A moment bootstrap for the extended Hubbard model on the zigzag ladder at n = 1

Spin-½ electrons move on an infinite one-dimensional lattice. The bonds are of two types:
  α (first neighbours): j–(j+1), with t = 1, V = 1
  β (second neighbours): j–(j+2), with t = 0.3, V = 0.3
Each site has four bonds.

  H = Σ_bonds [−t T_ij + V q_i q_j] + Σ_sites (U/2) q_i²,

with T_ij = Σ_σ (c†_iσ c_jσ + h.c.) and q_i = n_i − 1. Here U = 8. There is n = 1 electron per site, and e is the ground-state energy per site. Which families of operators raise the lower bound on e most?

Bounds on e are rounded outwards (lower ones down, upper ones up). Gaps and percentages come from the rounded bounds.

For any operators O_a, the matrix ⟨O_a† O_b⟩ is positive semidefinite. The expectation values (moments) of a ground state averaged over the symmetries of H obey this. So the least energy of all symmetric moments that do, and that have the given density, is a lower bound, which a sum of squares certifies. The equation of motion
  [c_2↑, H] = −0.3 [c_0↑ + c_4↑] − [c_1↑ + c_3↑] + 8(n_2↓ − ½) c_2↑ + 0.3 [q_0 + q_4] c_2↑ + [q_1 + q_3] c_2↑
suggests which O to try.

Positive density matrices on single bonds, kept throughout, give e ≥ −1.57960. At that optimum the amplitudes g = ⟨c†_i↑ c_j↑⟩ around a site have Σg² = 4 × 0.4438² ≈ 0.788, above Pauli's limit ⟨n↑⟩(1 − ⟨n↑⟩) = 0.500 × 0.500 ≈ 0.250. Operators are taken from windows: those of radius 0 to 2, counted in bonds, around the sites 0 2 hold 2, 7 and 11 sites. Taking as O every c_i and c†_i in the largest window gives −0.98606. That optimum has Σg² = 2 × 0.2791² + 2 × 0.0829² ≈ 0.170. The site is empty, spin up, spin down or doubly occupied with probabilities 0.0426, 0.4574, 0.4574 and 0.0426, for which Cauchy–Schwarz allows 0.4574(√0.0426 + √0.0426)² ≈ 0.078, so no state has these moments. Adding b_iσ = (2n_i,−σ − 1)c_iσ gives −0.54266. With windows of radius 0, 1 and 2 this bound is −1.57960, −0.54571 and −0.54266.

Upper bounds come from trial states. Uncorrelated sites, filled at random so as to minimize just the on-site terms, have energy 0. A Hartree–Fock state in a doubled cell (local spins up to 0.46, hardly any net spin) gives e ≤ −0.27934. Matrix-product states of bond dimension 16, 40 and 100 give e ≤ −0.36791, −0.36848 and −0.36856. A gap is the distance from a lower bound to −0.36856, relative to the energy 0.36856 gained over the uncorrelated sites.

Each round now tries every remaining family and keeps the best. One-site operators fill the window of radius 2, and the others that of radius 1, which has 11 bonds. Here a pair i, j is a bond; a triple i, j, k is any three connected sites; l is two bonds from i; S is the spin. Adjoints and all spin components are included. The 4-site ρ is the density matrix of the sites 0 1 2 3. A ground state also has ⟨[H, O]⟩ = 0, which is tried for number-conserving O of low degree whose equation needs no new moments. Trials above a size limit were skipped. Each entry is the rise of the rounded lower bound, in percent of the distance 0.17410 from −0.54266 to the upper bound, and 0 stands for anything under 0.05.
family | new moments at first | round 1 | round 2 | round 3 | round 4 | round 5 | round 6
{n_i, n_i², S_i, c†_i c_j} | 120 | 47.0 | 2.9 | 0.1 | 0.1 | 0 | 0
{c_i c_i, c_i c_j} | 50 | 0 | 0.3 | 0 | 0 | 0 | 0
q_i c_j | 95 | 42.9 | 1.8 | 0.8 | 0.8 | 0.5 | kept
S_i c_j | 127 | 46.1 | 6.7 | 4.3 | kept | kept | kept
c†_i c_j c_j | 99 | 5.1 | 1.5 | 0.6 | 0.8 | 0.5 | 0.4
q_i q_j | 15 | 0 | 0 | 0 | 0 | 0 | 0
S_i b_j | 127 | 49.6 | 6.7 | kept | kept | kept | kept
c†_i c_j c_k | 838 | 16.1 | 3.3 | not tried | not tried | not tried | not tried
S_i c_l | 96 | 4.4 | 2.7 | 3.4 | 2.6 | kept | kept
4-site ρ | 451 | 79.8 | kept | kept | kept | kept | kept
⟨[H, O]⟩ = 0 | 0 | no equations | 0 | 0 | 0 | 0 | 0
Most of what {n_i, n_i², S_i, c†_i c_j} offered in round 1 is also supplied by 4-site ρ. Most of what S_i b_j offered in round 1 is also supplied by 4-site ρ.

In the ladder each row adds to those above it. The last columns are some uncertified means at one optimum. Sums and limits use their unrounded values.
added | moments | largest matrix | seconds for this solve alone | lower bound | gap | q_i² | T_ij on α | q_i q_j on α | T_ij on β | S_i·S_j on β | Σg² | its Cauchy–Schwarz limit
bonds only | 18 | 4 | <0.1 | −1.57960 | 329% | 0.270 | 1.775 | −0.270 | 1.775 | −0.548 | 0.788 | 0.197
c_i | 26 | 11 | <0.1 | −0.98606 | 168% | 0.085 | 1.117 | −0.085 | 0.332 | −0.320 | 0.170 | 0.078
b_i | 42 | 22 | <0.1 | −0.54266 | 47% | 0.128 | 0.909 | −0.128 | 0.004 | −0.213 | 0.103 | 0.112
4-site ρ | 493 | 36 | 0.7 | −0.40377 | 9.6% | 0.099 | 0.752 | −0.048 | 0.000 | 0.198 | 0.071 | 0.089
S_i b_j | 591 | 44 | 1 | −0.39203 | 6.4% | 0.098 | 0.731 | −0.046 | 0.015 | 0.170 | 0.067 | 0.088
S_i c_j | 774 | 66 | 1 | −0.38451 | 4.3% | 0.095 | 0.715 | −0.045 | 0.012 | 0.166 | 0.064 | 0.086
S_i c_l | 943 | 80 | 4 | −0.37997 | 3.1% | 0.094 | 0.707 | −0.045 | 0.014 | 0.155 | 0.062 | 0.085
q_i c_j | 1133 | 102 | 3 | −0.37911 | 2.9% | 0.093 | 0.704 | −0.044 | 0.013 | 0.156 | 0.062 | 0.085
c†_i c_j c_j | 1365 | 124 | 5 | −0.37847 | 2.7% | 0.093 | 0.702 | −0.044 | 0.012 | 0.158 | 0.062 | 0.084
A spin with four neighbours has Σ_j S_i·S_j ≥ −1.5. In the row 'b_i', a site holds a spin with probability 0.872, which allows −1.308, yet the sum is −1.352. The later rows respect this to 0.01.

From the bound −0.37847 after round 6, leaving out S_i c_j costs 0.00519; S_i b_j costs 0.00432; S_i c_l costs 0.00381; c_i costs 0.00293; b_i costs 0.00280; 4-site ρ costs 0.00224; q_i c_j costs 0.00067; c†_i c_j c_j costs 0.00064.

The gap 0.00991 of the best bound splits among the terms of H by the difference of their uncertified means:
term | coefficient per site | mean in the bound | in the best trial state | part of the gap
q_i² | 4 | 0.09300 | 0.08975 | −0.0130
T_ij on α bonds | −1 | 0.70202 | 0.68031 | 0.0217
q_i q_j on α bonds | 1 | −0.04417 | −0.04249 | 0.0017
T_ij on β bonds | −0.3 | 0.01182 | 0.01388 | −0.0006
q_i q_j on β bonds | 0.3 | −0.00241 | −0.00196 | 0.0001

Result: −0.37847 ≤ e ≤ −0.36856, a gap of 2.7%. The best mean-field energy found, −0.27934, is too high by 0.08922 to 0.09913.